32 spin-polarized electrons on Haldane's sphere at 2l = 40 with V₁ and V₃ repulsion

N = 32 spin-polarized electrons share the 41 orbitals of one Landau level on a sphere, a finite shell with l = 20. That is the value 2l = (5/4) N of the conjugate Laughlin ν = 4/5 state. With n_m the number of pairs of angular momentum 2l − m (m odd), and Haldane's pseudopotentials V_m as coefficients,
H = n₁ + 0.75 n₃.
Bound the ground-state energy E.

Bounds are rounded outwards (lower ones down, upper ones up), and the certificate's constant down. Gaps come from the printed numbers.

The 20 numbers n_m ≥ 0 sum to 496. Spread evenly over the pair states they give 81.81, the mean energy of all 3.5×10⁸ states. The occupations 11110001111111111111111000001111111111110 of the L_z orbitals give E ≤ 78.10. An unrestricted determinant (0.8 s) gives E ≤ 76.93. Gaps to the best upper bound are given as shares of the 4.88 gained below that mean.

Minimizing ⟨H⟩ over mean n_m, under conditions that every state obeys, bounds E from below. The rank-k density multipole has the square G_k = 32 + 2 Σ R_k(m) n_m ≥ 0, where the 6j symbol in R_k(m) = 41(−1)^m{20 20 40−m; 20 20 k} makes it a polynomial in x = (40 − m)(41 − m)/840 − 1: R₁ = x, R₂ = (840 x² + x − 280)/559. The nine holes form h_m = n_m − (23/41) w_m ≥ 0 pairs in a channel of w_m states, so n₁ ≥ 1817/41, n₃ ≥ 1725/41, n₅ ≥ 1633/41 and so on.
The G_k with k ≤ 2 leave the bound at the trivial 0.
With G₁, …, G₃ alone, the minimum 9.59 has n₁ ≈ 9.60, n₅ ≈ 242.33, n₂₁ ≈ 110.95 and n₂₃ ≈ 133.13, where R₃ ≈ 0.298, −0.439, 0.413, 0.314 and G₁ = G₂ = G₃ = 0. Dually, with rounded multipliers, every V_m ≥ 0.0711 + 0.4736 R₁ + 0.6029 R₂ + 0.5306 R₃, and Σ R_k n_m ≥ −16, so E ≥ 496·0.0711 − 16·1.6071 ≥ 9.55.
With G₁, …, G₄ alone, the minimum 38.85 has n₁ ≈ 38.85, n₅ ≈ 174.37, n₁₇ ≈ 170.21, n₁₉ ≈ 62.41 and n₃₉ ≈ 50.16, where R₄ ≈ 0, −0.300, −0.001, −0.202, 0.976 and G₁ = G₂ = G₃ = G₄ = 0. Dually, again with rounded multipliers, every V_m ≥ 0.1336 + 0.4349 R₁ + 0.5749 R₂ + 0.4890 R₃ + 0.2166 R₄, so E ≥ 496·0.1336 − 16·1.7154 ≥ 38.81.
With G₁, …, G₅ alone, the minimum 47.41 has n₁ ≈ 47.41, n₅ ≈ 145.19, n₁₃ ≈ 49.28, n₁₅ ≈ 141.77, n₂₇ ≈ 41.18 and n₂₉ ≈ 71.17, where R₅ ≈ −0.240, 0.073, −0.172, −0.327, 0.418, 0.315 and G₁ = G₂ = G₃ = G₄ = G₅ = 0.
With G₁, …, G₆ alone, the minimum 48.08 has n₁ ≈ 48.08, n₅ ≈ 141.96, n₁₃ ≈ 90.26, n₁₅ ≈ 89.20, n₂₅ ≈ 49.33, n₂₇ ≈ 61.68 and n₃₉ ≈ 15.48, where R₆ ≈ −0.393, 0.322, −0.261, −0.040, −0.165, −0.362, 0.950 and G₁ = G₂ = G₃ = G₄ = G₅ = G₆ = 0.
Each row gives the bound, and the multipole that its minimum violates most, both from unrounded n_m.
conditions | E ≥ | gap | worst multipole | time
G_k, k ≤ 2 | 0.00 | 1576% | G₃ = −481 | 1 ms
G_k, k ≤ 3 | 9.59 | 1380% | G₄ = −306 | 2 ms
G_k, k ≤ 4 | 38.85 | 780% | G₅ = −196 | 3 ms
G_k, k ≤ 5 | 47.41 | 605% | G₉ = −182 | 5 ms
G_k, k ≤ 6 | 48.08 | 591% | G₉ = −242 | 6 ms
G_k, k ≤ 8 | 48.08 | 591% | G₉ = −242 | 8 ms
G_k, k ≤ 10 | 58.60 | 376% | G₁₁ = −165 | 10 ms
G_k, k ≤ 12 | 66.87 | 206% | G₁₆ = −58 | 20 ms
G_k, k ≤ 16 | 67.62 | 191% | G₁₇ = −104 | 40 ms
G_k, k ≤ 20 | 68.90 | 165% | G₂₁ = −34 | 90 ms
G_k, k ≤ 28 | 69.50 | 152% | G₃₇ = −3.8 | 80 ms
G_k, k ≤ 40 | 69.52 | 152% | all ≥ 0 | 0.2 s
all G_k, holes | 75.87 | 22% | all ≥ 0 | 3 s

A rounded certificate for the full linear program subtracts
h₁ + 0.75 h₃
from H, leaving the constant 75.87195 and pair energies ≥ 0.00000. So E ≥ 0 + 75.87195 ≥ 75.87. The best trial state's excess of 1.06 over that sits, by unrounded values, in h₃ (90%) and h₁ (10%).

For cubic O, O†O + OO† has no three-body part, so it constrains the n_m too. Its positivity for O = a†a†a† (T1: 55 blocks up to 7×7, 90 ms) leaves the bound as it is. Adding O = a†a†a (T2: 59 blocks up to 20×20, 0.3 s) leaves the bound as it is. In all, 75.87 ≤ E ≤ 76.93.

The mean n_m for m ≤ 19 at each optimum, and the structure factor from all the unrounded n_m (uncertified):
m | x | spread evenly | linear program | best trial
1 | 0.86 | 47.79 | 44.32 | 44.42
3 | 0.67 | 45.37 | 42.07 | 43.34
5 | 0.50 | 42.95 | 55.08 | 43.97
7 | 0.34 | 40.53 | 37.59 | 43.41
9 | 0.18 | 38.11 | 35.34 | 40.00
11 | 0.04 | 35.69 | 33.10 | 35.81
13 | −0.10 | 33.27 | 30.85 | 32.33
15 | −0.23 | 30.85 | 28.61 | 29.64
17 | −0.34 | 28.43 | 33.32 | 27.47
19 | −0.45 | 26.01 | 28.98 | 25.65
G_k/32 for k = 1, …, 12, linear program: 0, 0.29, 0, 0, 0.13, 0.81, 0.49, 0.20, 0, 0.22, 0.04, 0.38.
Best trial: 0.01, 0.04, 0.08, 0.13, 0.59, 0.31, 0.21, 0.27, 0.26, 0.30, 0.29, 0.28.

Adding ⟨H⟩ ≤ 76.93 and extremizing each quantity proves that every ground state has 44.31 ≤ ⟨n₁⟩ ≤ 45.38, 42.07 ≤ ⟨n₃⟩ ≤ 43.49, 0.64 ≤ ⟨G₅⟩ ≤ 26.17 and G₁ ≤ 10.3. As L(L + 1) = 420 G₁, its angular momentum is L ≤ 65, out of a possible 144.